⁶⁶Cu in the p3/2–f5/2–p1/2 shell model with a Gaussian force

⁶⁶Cu is modelled as one proton and nine neutrons outside an inert ⁵⁶Ni core, in the finite basis of the orbits 1p3/2, 0f5/2 and 1p1/2 at ε = 0, 0.8 and 1.1 MeV. They interact only through the force v exp(−r₁₂²/b²), for oscillator orbitals of length b, with v = −36, −24, 12 and 60 MeV in triplet-even, singlet-even, triplet-odd and singlet-odd states. Bound the ground-state energy E, the lowest of 394 levels.

Bounds are rounded outwards (lower ones down, upper ones up). Gaps come from the printed numbers.

Diagonal elements of the interaction V, in MeV:
p3/2–p3/2, J = 0…3: −1.33, −0.19, −0.18, −2.10
p3/2–f5/2, J = 1…4: −2.56, −1.05, −0.62, −0.33 (T = 0) and 0.60, 0.21, 0.15, −0.42 (T = 1)
p3/2–p1/2, J = 1, 2: −1.88, −2.10 (T = 0) and 0.43, −0.79 (T = 1)
f5/2–f5/2, J = 0…5: −0.69, 0.39, −0.17, −0.30, 0.05, −1.84
f5/2–p1/2, J = 2, 3: 0.14, −1.51 (T = 0) and −0.32, 0.26 (T = 1)
p1/2–p1/2, J = 0, 1: −0.45, −1.20
Between J = 0 pairs in p3/2, f5/2, p1/2, V ≈ [−1.33, −0.50, −1.25; −0.50, −0.69, −0.26; −1.25, −0.26, −0.45].

Average over all determinants of protons (p3/2)¹, neutrons (p3/2)⁴ (f5/2)⁵. Pair counts times means of the unrounded V, isospin 0 then 1, are 2.5·(−1.529) + 7.5·(−0.372) for p3/2–p3/2, 2.5·(−0.844) + 22.5·0.007 for p3/2–f5/2 and 10·(−0.076) for f5/2–f5/2. With Σε = 4, this centroid gives E ≤ −5.32.

H is the sum over 45 pairs of V + (ε₁ + ε₂)/9, whose lowest eigenvalues, with their (J, T), are at least −3.322 (1, 0), −3.142 (1, 0), −2.311 (0, 1) and −2.242 (3, 0). So E ≥ 45·(−3.322) ≥ −149.49. By Yang's bound one pair state holds at most 10·16/(2·24) = 10/3 pairs, so filling the multiplets gives E ≥ 10·(−3.322) + 10·(−3.142) + 10·(−2.311) + 15·(−2.242) ≥ −121.38.

Minimizing ⟨H⟩ over two-body density matrices that obey necessary conditions gives a lower bound. Coupled to good angular momentum, the matrix has 63 entries, with ⟨T²⟩ ≥ 20. D, Q and G require ⟨O†O⟩ ≥ 0 for O = aa, a†a† and a†a, and T1 and T2 require ⟨O†O + OO†⟩ ≥ 0 for a†a†a† and a†a†a, in blocks labelled by the rank and isospin of O. Where a row's optimum clearly violates a block not yet imposed, one is named. The last row gives up isospin averaging, to fix exactly Z = 1 valence proton.
conditions | blocks, largest size | E ≥ | gap | violated eigenvalue | time
D | 10, 5 | −109.05 | 2165% | G(1, 0): −6.1 | 30 ms
DQ | 20, 5 | −97.17 | 1905% | G(2, 0): −3.7 | 50 ms
DG | 22, 8 | −19.34 | 206% | T2(1/2, 1/2): −0.28 | 0.1 s
DQG | 32, 8 | −19.34 | 206% | T2(1/2, 1/2): −0.28 | 0.1 s
+T1 | 45, 22 | −17.35 | 163% | T2(3/2, 1/2): −0.21 | 0.2 s
+T2 | 60, 66 | −14.19 | 94% | – | 1 s
+sharp Z | 64, 130 | −10.18 | 6.1% | – | 31 s
From above, Hartree–Fock (0.3 s) gives −9.28 and diagonalization (394 states, 40 ms) gives −9.90. So −10.18 ≤ E ≤ −9.90 MeV, with the lower bound from the +sharp Z row, whose own certificate isn't printed. Gaps to that upper bound are shares of 4.58 MeV, the trial state's gain below the centroid.

In the trial state, the DQG certificate's squares make up its gap of 9.44 MeV (D 69%, G 31%). Of its 12 G blocks, these matter most. Listed, from unrounded values, are the lowest eigenvalue at the DQ optimum, the MeV lost if the block is dropped, its squares' value in the trial state, and the main transitions in its leading square.
block | eigenvalue | loss | value | transitions
(1, 0) | −3.65 | 5.7 | 1.77 | 38% p3/2→p3/2, 35% p1/2→p3/2, 13% f5/2→f5/2
(3, 0) | −3.54 | 1.7 | 0.23 | 60% f5/2→p3/2, 22% f5/2→f5/2, 12% f5/2→p1/2
(2, 0) | −3.74 | 1.3 | 0.40 | 33% f5/2→p3/2, 27% f5/2→p1/2, 11% p3/2→f5/2
(2, 1) | −1.00 | 0.027 | 0.48 | 32% p1/2→p3/2, 31% p3/2→p3/2, 23% p3/2→p1/2

The orbits' occupations (uncertified), and the number of pairs in the fullest J = 0 isotriplet, with I the total spin:
optimum | p3/2 | f5/2 | p1/2 | pairs | ⟨I²⟩
DQ | 4.00 | 4.00 | 2.00 | 40.00 | −402.0
DQG | 3.87 | 4.19 | 1.94 | 1.35 | 1.3
+T1 | 3.47 | 4.90 | 1.63 | 1.42 | 0.03
+T2 | 4.67 | 3.38 | 1.95 | 1.70 | 1.2
Hartree–Fock | 4.99 | 3.06 | 1.95 | 1.24 | 8.1
diagonalization | 4.93 | 3.11 | 1.96 | 1.24 | 2.0

With ⟨H⟩ ≤ −9.9 added, the last rung proves that the lowest state has, on average, 4.48 to 5.00 nucleons in p3/2, 3.00 to 3.81 in f5/2 and 1.45 to 2.24 in p1/2. So f5/2 holds at least 1.19 fewer than the 5 of simple filling.